Delsarte–Yudin bounds for 50 particles on the sphere S⁷ with the Coulomb repulsion 1/r

N = 50 classical particles lie on the unit sphere in ℝ⁸, and r is the chord between two. The energy E sums 1/r over all 1225 pairs, and E₀ is its minimum.

Bounds are rounded outwards (lower ones down, upper ones up) after allowing for numerical error, which can move even a round value. Gaps come from the printed bounds, and shares of the gap are rounded so that they add up.

With t = x·y = 1 − r²/2, a pair has f(t) = 1/(2 − 2t)^(1/2). The zonal polynomials of S⁷ are P₁ = t, P₂ = (8t² − 1)/7, P₃ = (10t³ − 3t)/7, P₄ = (40t⁴ − 20t² + 1)/21, P₅ = (56t⁵ − 40t³ + 5t)/21, … By the addition theorem, each structure factor S_k = 1 + (1/25) Σ_pairs P_k(t) is a sum of squares. For h = Σ c_k P_k,
E = 1250 c₀ − 25 h(1) + Σ_pairs (f − h) + 25 Σ_(k≥1) c_k S_k,
so E₀ ≥ 1250 c₀ − 25 h(1) if h ≤ f and c₁, c₂, … ≥ 0.

Where should h touch f? The uniform moments are ⟨t^j⟩ = 0, 1/8, 0, 3/80, 0, … If S₁ to S_m vanished, a particle's 49 partners would have Σ t^j = 50⟨t^j⟩ − 1 = −1, 21/4, −1, 7/8, −1, … up to j = m. Rule m, the Gauss or Radau quadrature for these sums, puts w partners at each root t of a polynomial. As f's derivatives are nonnegative, its Hermite interpolant there is an h ≤ f. Each has c_k ≥ 0, and proves E₀ ≥ 25 Σ w f. The last column is the rule's own 1 + Σ w P_(m+1)(t), which no real configuration can make negative. All entries are calculated from the unrounded t and w.
m | polynomial | t (w) | f(t) | lower bound | S_(m+1)
1 | 49t + 1 | −0.020 (49) | 0.7000 | 857.4 | −6.0
2 | (t + 1)(192t − 17) | −1 (4.9), 0.089 (44.1) | 0.5000, 0.7407 | 877.7 | −5.5
3 | 164t² + 28t − 17 | −0.418 (19.72), 0.248 (29.28) | 0.5937, 0.8153 | 889.458 | −0.30
4 | (t + 1)(170t² + 22t − 17) | −1 (0.29), −0.387 (20.58), 0.258 (28.13) | 0.5000, 0.6003, 0.8209 | 889.829 | 1.5
At m = 5, 30t³ + 140t² + 19t − 14 has a root outside (−1, 1). Rule 4 has S₆ = 2.3, S₇ = 0.16, S₈ = 0.81, S₉ = 0.97, S₁₀ = 1.4, and nothing negative up to k = 18, so by duality those degrees add nothing.

For an explicit h of degree 4, round the nodes to −1, −0.4, −0.4, 0.3, 0.3 (doubled where h is tangent). Calculated unrounded and shown to 6 decimals, f's divided differences are
order 0: 0.5, 0.597614, 0.597614, 0.845154, 0.845154
order 1: 0.162691, 0.213434, 0.353629, 0.603682
order 2: 0.084572, 0.200278, 0.357219
order 3: 0.089005, 0.224201
order 4: 0.103997
h = 0.5 + 0.162691(t + 1) + 0.084572(t + 1)(t + 0.4) + 0.089005(t + 1)(t + 0.4)² + 0.103997(t + 1)(t + 0.4)²(t − 0.3)
= 0.705768 + 0.353224t + 0.288459t² + 0.245t³ + 0.103997t⁴
= 0.745726 + 0.426724 P₁ + 0.297901 P₂ + 0.1715 P₃ + 0.054598 P₄.
Here f − h = (t + 1)(t + 0.4)²(t − 0.3)² f⁽⁵⁾(ξ)/120 ≥ 0, h(1) = 1.696449 and E₀ ≥ 889.74.

The best of 1000 numerical descents has, numerically, 24 kinds of site, with t from −0.649 to 0.490. Its verified energy gives 889.829 ≤ E₀ ≤ 890.403. Random positions average 921.88, so the correlation energy (the amount that the upper bound saves) is 31.48. Relative to the correlation energy, the gap is 105% at degree 1, 40% at 2, 3.0% at 3 and 1.8% at 4.

Of the remaining gap of 0.574, Σ (f − h) supplies 74.9% (all shares are uncertified, and from unrounded values). Here the trial's pairs are assigned to the relaxed optimum's nearest shell in t:
r | partners, relaxed | partners, trial | share of gap
1.218 | 28.1 | 29.2 | 56.2%
1.666 | 20.6 | 19.8 | 18.7%
2.000 | 0.29 | 0 | 0%
The S_k supply 25.1%. Forbidding P_k at degree 4 adds the last column to the relative gap. A 0 means zero within the solvers' tolerance.
k | c_k | relaxed S_k | trial S_k | share of gap | loss
1 | 0.424 | 0 | 2.4×10⁻⁸ | under 0.1% | 602%
2 | 0.290 | 0 | 0.00024 | 0.3% | 103%
3 | 0.162 | 0 | 0.010 | 7.1% | 38%
4 | 0.0502 | 0 | 0.081 | 17.7% | 1.2%

No slack term can exceed the gap, so a ground state has every r ≥ 0.49 (by interval bounds on the last f − h; the trial's least is 1.010) and S₁ ≤ 0.574/(25c₁) ≤ 0.055, or |Σx| ≤ 1.7.